NH₂⁸⁺ as an unsymmetric line: a two-sided bound from Temple's inequality, with the next level bounded by Sturmians

An electron moves around these fixed nuclei, with positions (x, y, z) in bohr:
  1: charge 7 at (0, 0, 0)
  2: charge 1 at (0, 0, 0.18)
  3: charge 1 at (0, 0, −0.252)
E is the ground-state energy. In atomic units, without the constant repulsion between the nuclei, H = −∇²/2 + V, where V is the sum over the nuclei of −(charge)/(distance from the nucleus). Write Δ for ∇².
A variational calculation with many Gaussians gives E ≈ −32.856 (computed). It guides the search, but the proof does not rely on it. The task is to bound E from both sides, without a basis set. Proved bounds are rounded outwards at each step, and the window comes from the printed bounds.

Let E₁ be the next level among states that are even in x and y, as the lowest one is. On these states (H − E)(H − E₁) ≥ 0, as no level lies between. For a trial state with mean ⟨H⟩ < E₁ and variance σ² = ⟨H²⟩ − ⟨H⟩², that gives
  ⟨H⟩ − σ²/(E₁ − ⟨H⟩) ≤ E ≤ ⟨H⟩ (Temple's inequality).
E₁ may be replaced by a proved lower bound that is still above ⟨H⟩, but not by a variational estimate, which is too high. So first bound E₁ from below.

Let T = (k² − ∇²)/2. By the Birman–Schwinger principle, H has as many levels below −k²/2 as −kT⁻¹V has eigenvalues above k. For one nucleus of charge Z, that operator's eigenvalues are Z/n, and its eigenfunctions are the Sturmians of shell n, which are hydrogen-like orbitals that all have the exponent k. Keep the shells n ≤ N on each nucleus, and raise its other eigenvalues to Z/(N + 1). In the inner product ⟨f|T|g⟩, that gives
  −kT⁻¹V ≤ C + F,
where the number C is the sum of Z/(N + 1) over the nuclei, and F is the sum of Z(1/n − 1/(N + 1)) times the projection on each shell that is kept. F has finite rank, so its eigenvalues are those of a small matrix of the Sturmians' overlaps. These are polynomials times exponentials, such as (1 + kR) exp(−kR) for two 1s Sturmians a distance R apart. If C plus F's second largest eigenvalue on these states is at most k, then E₁ ≥ −k²/2. Each step tries one more shell on each group of nuclei, up to N = 3, and keeps the best if it gains enough. Here are the smallest such k, rounded up, as shells are added, where N is listed for the groups of nuclei {1}, {2} and {3}:
  N | size of the matrix | C | k | F's two largest eigenvalues | −k²/2, rounded down
  1, 1, 1 | 3 | 4.500 | 4.82 | 4.046, 0.316 | −12
One more step, not shown, raises the bound by less than 5% of its distance from the computed E, so it is not kept. At k = 4.82, the condition was verified in interval arithmetic, which proves E₁ ≥ −12.

Terms that are alike share a coefficient, and are written as sums:
  Σ is over all the nuclei
  Σ_A is over nucleus 1
  Σ_K is over the pair (1, 2), 0.18 apart
  Σ_L is over the pair (1, 3), 0.25 apart
  Σ_M is over the pair (2, 3), 0.43 apart
  Σ_T is over the triple (1, 2, 3)
Inside a sum, a, b and d are the electron's distances from the first, second and third nucleus. So |∇a| = 1 and Δa = 2/a, and c = ∇a·∇b is the cosine of the angle between the directions to the two nuclei. Also r² = x² + y² + z².

Now take ψ = P, with P a combination of Slater-like functions, so that Hψ = VP − ΔP/2. The variance is the mean square of Hψ/ψ − ⟨H⟩, the deviation of the local energy. The tables of regions show where that is large, but do not steer the search. Each round scans a fixed list of functions, with exponents and constants sized from the variational calculation, skipping any that are nearly combinations of those in use. Of the candidates that do not raise ⟨H⟩ too far, it keeps the one that gives the least σ². The others shown are sampled afterwards, favouring a low σ² or ⟨H⟩ but leaving out near-ties with the one kept. These rounds are only computed, and the last state is then treated rigorously.

Using the computed E, draw an exponent at random near 0.9√(−2E), and round it. Start with equal orbitals on all the nuclei, P = Σ(exp(−7.1a)).
Then ⟨H⟩ ≈ −27.5 and σ² ≈ 700. Temple's correction is about 700/16 ≈ 44.

Round 1. The variance comes from these regions:
  region | probability | share of σ² | mean deviation there
  within 0.05 of nucleus 1 | 1% | 13% | −70
  within 0.05 of nucleus 2 | 1% | 26% | 100
  within 0.05 of nucleus 3 | 1% | 31% | 120
  in between | 81% | 30% | −1
  over 0.3 from every nucleus | 16% | under 0.5% | −1.0
Some of the candidates have these Laplacians:
  f = Σ_K(exp(−5.68a − 1.42b)), Δf = Σ_K((−11.36/a − 2.84/b + 2.0164(17 + 8c)) exp(−5.68a − 1.42b)).
  f = Σ_K((a − b)² exp(−3.55a − 3.55b)), Δf = Σ_K((4(a − b)/a − 7.1(a − b)²/a − 4(a − b)/b − 7.1(a − b)²/b + 4(1 − c) + 25.205(1 + c)(a − b)²) exp(−3.55a − 3.55b)).
  f = Σ_A(exp(−7.1a)), Δf = Σ_A((50.41 − 14.2/a) exp(−7.1a)).
  f = Σ_L(exp(−7.1a)/(0.5 + b)), Δf = Σ_L((−14.2/(a(0.5 + b)) + 50.41/(0.5 + b) − 2/(b(0.5 + b)²) + 14.2c/(0.5 + b)² + 2/(0.5 + b)³) exp(−7.1a)).
  f = Σ_L(exp(−10a − 10b)), Δf = Σ_L((−20/a − 20/b + 200 + 200c) exp(−10a − 10b)).
With the coefficients that minimize σ² for each of the 90 candidates, the results include:
  function | its coefficient | ⟨H⟩ | σ²
  Σ_K(exp(−5.68a − 1.42b)) | −84 | −32.11 | 71.5
  Σ_K((a − b)² exp(−3.55a − 3.55b)) | −7.6 | −27.53 | 680
  Σ_A(exp(−7.1a)) | 28 | −32.72 | 5.31
  Σ_L(exp(−7.1a)/(0.5 + b)) | 24 | −32.26 | 45.0
  Σ_L(exp(−10a − 10b)) | −2.0 | −27.17 | 681
Keep Σ_A(exp(−7.1a)). Rounded, P = Σ(exp(−7.1a)) + 30 Σ_A(exp(−7.1a)).
Then ⟨H⟩ ≈ −32.73 and σ² ≈ 5.3. Temple's correction is about 5.3/21 ≈ 0.25.

Round 2. The variance comes from these regions:
  region | probability | share of σ² | mean deviation there
  within 0.05 of nucleus 1 | 3% | 3% | −2.2
  within 0.05 of nucleus 2 | 1% | 12% | −10
  within 0.05 of nucleus 3 | under 0.5% | 1% | −0.5
  in between | 83% | 55% | −0.4
  over 0.3 from every nucleus | 13% | 29% | 3.3
Some of the candidates have these Laplacians:
  f = Σ_A(a² exp(−7.1a)), Δf = Σ_A((6 − 42.6a + 50.41a²) exp(−7.1a)).
  f = Σ_M((a + b)² exp(−3.55a − 3.55b)), Δf = Σ_M((4(a + b)/a − 7.1(a + b)²/a + 4(a + b)/b − 7.1(a + b)²/b + 4(1 + c) − 28.4(1 + c)(a + b) + 25.205(1 + c)(a + b)²) exp(−3.55a − 3.55b)).
  f = Σ_M(exp(−3.55a − 3.55b)/(a + b)), Δf = Σ_M((−7.1/(a(a + b)) − 7.1/(b(a + b)) + 25.205(1 + c)/(a + b) − 2/(a(a + b)²) − 2/(b(a + b)²) + 14.2(1 + c)/(a + b)² + 4(1 + c)/(a + b)³) exp(−3.55a − 3.55b)).
  f = Σ_K(exp(−3.55a − 3.55b)/(a + b)), Δf = Σ_K((−7.1/(a(a + b)) − 7.1/(b(a + b)) + 25.205(1 + c)/(a + b) − 2/(a(a + b)²) − 2/(b(a + b)²) + 14.2(1 + c)/(a + b)² + 4(1 + c)/(a + b)³) exp(−3.55a − 3.55b)).
With the coefficients that minimize σ² for each of the 89 candidates, the results include:
  function | its coefficient | ⟨H⟩ | σ²
  Σ_A(a² exp(−7.1a)) | −25 | −32.839 | 1.78
  Σ_M((a + b)² exp(−3.55a − 3.55b)) | −7.2 | −32.836 | 1.96
  Σ_M(exp(−3.55a − 3.55b)/(a + b)) | 2.7 | −32.750 | 4.63
  Σ_K(exp(−3.55a − 3.55b)/(a + b)) | 0.30 | −32.755 | 3.72
Keep Σ_A(a² exp(−7.1a)). Rounded, P = Σ(exp(−7.1a)) + 24 Σ_A(exp(−7.1a)) − 25 Σ_A(a² exp(−7.1a)).
Then ⟨H⟩ ≈ −32.839 and σ² ≈ 1.8. Temple's correction is about 1.8/21 ≈ 0.086.

Round 3. The variance comes from these regions:
  region | probability | share of σ² | mean deviation there
  within 0.05 of nucleus 1 | 4% | 1% | −0.4
  within 0.05 of nucleus 2 | 1% | 14% | −6
  within 0.05 of nucleus 3 | under 0.5% | 12% | 6
  in between | 85% | 61% | within ±0.05
  over 0.3 from every nucleus | 10% | 12% | within ±0.05
Some of the candidates have these Laplacians:
  f = Σ_L(exp(−7.1a)/(0.2 + b)), Δf = Σ_L((−14.2/(a(0.2 + b)) + 50.41/(0.2 + b) − 2/(b(0.2 + b)²) + 14.2c/(0.2 + b)² + 2/(0.2 + b)³) exp(−7.1a)).
  f = Σ_L(a exp(−7.1b)), Δf = Σ_L((2/a − 14.2a/b + 50.41a − 14.2c) exp(−7.1b)).
  f = Σ_K(exp(−7.1a)/(0.2 + b)), Δf = Σ_K((−14.2/(a(0.2 + b)) + 50.41/(0.2 + b) − 2/(b(0.2 + b)²) + 14.2c/(0.2 + b)² + 2/(0.2 + b)³) exp(−7.1a)).
With the coefficients that minimize σ² for each of the 88 candidates, the results include:
  function | its coefficient | ⟨H⟩ | σ²
  Σ_K(exp(−3.55a − 3.55b)/(a + b)) | 0.17 | −32.846 | 0.931
  Σ_L(exp(−7.1a)/(0.2 + b)) | no gain (meaning under about 1%)
  Σ_L(a exp(−7.1b)) | −1.3 | −32.840 | 1.35
  Σ_K(exp(−7.1a)/(0.2 + b)) | 0.74 | −32.849 | 0.746
Keep Σ_K(exp(−7.1a)/(0.2 + b)). Rounded, P = Σ(exp(−7.1a)) + 30 Σ_A(exp(−7.1a)) − 26 Σ_A(a² exp(−7.1a)) + 0.7 Σ_K(exp(−7.1a)/(0.2 + b)).
Then ⟨H⟩ ≈ −32.848 and σ² ≈ 0.76. Temple's correction is about 0.76/21 ≈ 0.036.

Round 4. The variance comes from these regions:
  region | probability | share of σ² | mean deviation there
  within 0.05 of nucleus 1 | 4% | 2% | 0.4
  within 0.05 of nucleus 2 | 1% | 5% | −1.0
  within 0.05 of nucleus 3 | under 0.5% | 4% | −0.7
  in between | 85% | 75% | −0.1
  over 0.3 from every nucleus | 10% | 14% | 0.4
Some of the candidates have these Laplacians:
  f = Σ_L(b² exp(−7.1a)), Δf = Σ_L((6 − 14.2b²/a + 50.41b² − 28.4bc) exp(−7.1a)).
  f = Σ_K((a² − b²) exp(−10a)), Δf = Σ_K((−60a + 20b²/a + 100a² − 100b² + 40bc) exp(−10a)).
With the coefficients that minimize σ² for each of the 87 candidates, the results include:
  function | its coefficient | ⟨H⟩ | σ²
  z² exp(−7.1√(0.03 + r²))/(0.03 + r²) | 2.8 | −32.850 | 0.390
  Σ_T(abd exp(−2.4a − 2.4b − 2.4d)) | 25 | −32.852 | 0.608
  Σ_L(b² exp(−7.1a)) | −2.3 | −32.849 | 0.728
  Σ_L(exp(−7.1a)/(0.2 + b)) | 0.73 | −32.852 | 0.522
  Σ_K((a² − b²) exp(−10a)) | −3.6 | −32.849 | 0.728
Keep z² exp(−7.1√(0.03 + r²))/(0.03 + r²). Rounded, P = Σ(exp(−7.1a)) + 34 Σ_A(exp(−7.1a)) − 32 Σ_A(a² exp(−7.1a)) + 0.8 Σ_K(exp(−7.1a)/(0.2 + b)) + 3z² exp(−7.1√(0.03 + r²))/(0.03 + r²).
Then ⟨H⟩ ≈ −32.849 and σ² ≈ 0.40. Temple's correction is about 0.40/21 ≈ 0.019.

Round 5. The variance comes from these regions:
  region | probability | share of σ² | mean deviation there
  within 0.05 of nucleus 1 | 4% | 3% | 0.1
  within 0.05 of nucleus 2 | 1% | 2% | −0.9
  within 0.05 of nucleus 3 | under 0.5% | 6% | −2.1
  in between | 85% | 59% | within ±0.05
  over 0.3 from every nucleus | 10% | 30% | within ±0.05
Some of the candidates have these Laplacians:
  f = Σ_L(exp(−5a − 5b)), Δf = Σ_L((−10/a − 10/b + 50 + 50c) exp(−5a − 5b)).
  f = exp(−7.1√(0.03 + r²)), Δf = (50.41r²/(0.03 + r²) + 7.1r²/((0.03 + r²)√(0.03 + r²)) − 21.3/√(0.03 + r²)) exp(−7.1√(0.03 + r²)).
With the coefficients that minimize σ² for each of the 86 candidates, the results include:
  function | its coefficient | ⟨H⟩ | σ²
  Σ_L(exp(−7.1a)/(0.5 + b)) | 2.1 | −32.8525 | 0.255
  Σ_K(exp(−5.68a − 1.42b)) | no gain
  Σ_T(abd exp(−2.4a − 2.4b − 2.4d)) | 36 | −32.8543 | 0.156
  Σ_L(exp(−5a − 5b)) | 2.7 | −32.8525 | 0.232
  exp(−7.1√(0.03 + r²)) | no gain
Keep Σ_T(abd exp(−2.4a − 2.4b − 2.4d)). Rounded, P = Σ(exp(−7.1a)) + 28 Σ_A(exp(−7.1a)) − 44 Σ_A(a² exp(−7.1a)) + 0.6 Σ_K(exp(−7.1a)/(0.2 + b)) + 2.7z² exp(−7.1√(0.03 + r²))/(0.03 + r²) + 36 Σ_T(abd exp(−2.4a − 2.4b − 2.4d)).
Then ⟨H⟩ ≈ −32.8542 and σ² ≈ 0.16. Temple's correction is about 0.16/21 ≈ 0.0076.
One more round finds a smaller σ², but it is below the search's preset floor on σ², so that state is not kept, and the search stops.

For the last state kept, integration with interval arithmetic on boxes, with separate bounds at the nuclei and far away, gives −32.85451 ≤ ⟨H⟩ ≤ −32.85385 and σ² ≤ 0.160. Temple's correction is at most 0.160/20.8 ≤ 0.00770, which proves −32.86221 ≤ E ≤ −32.85385, a window of 0.0084.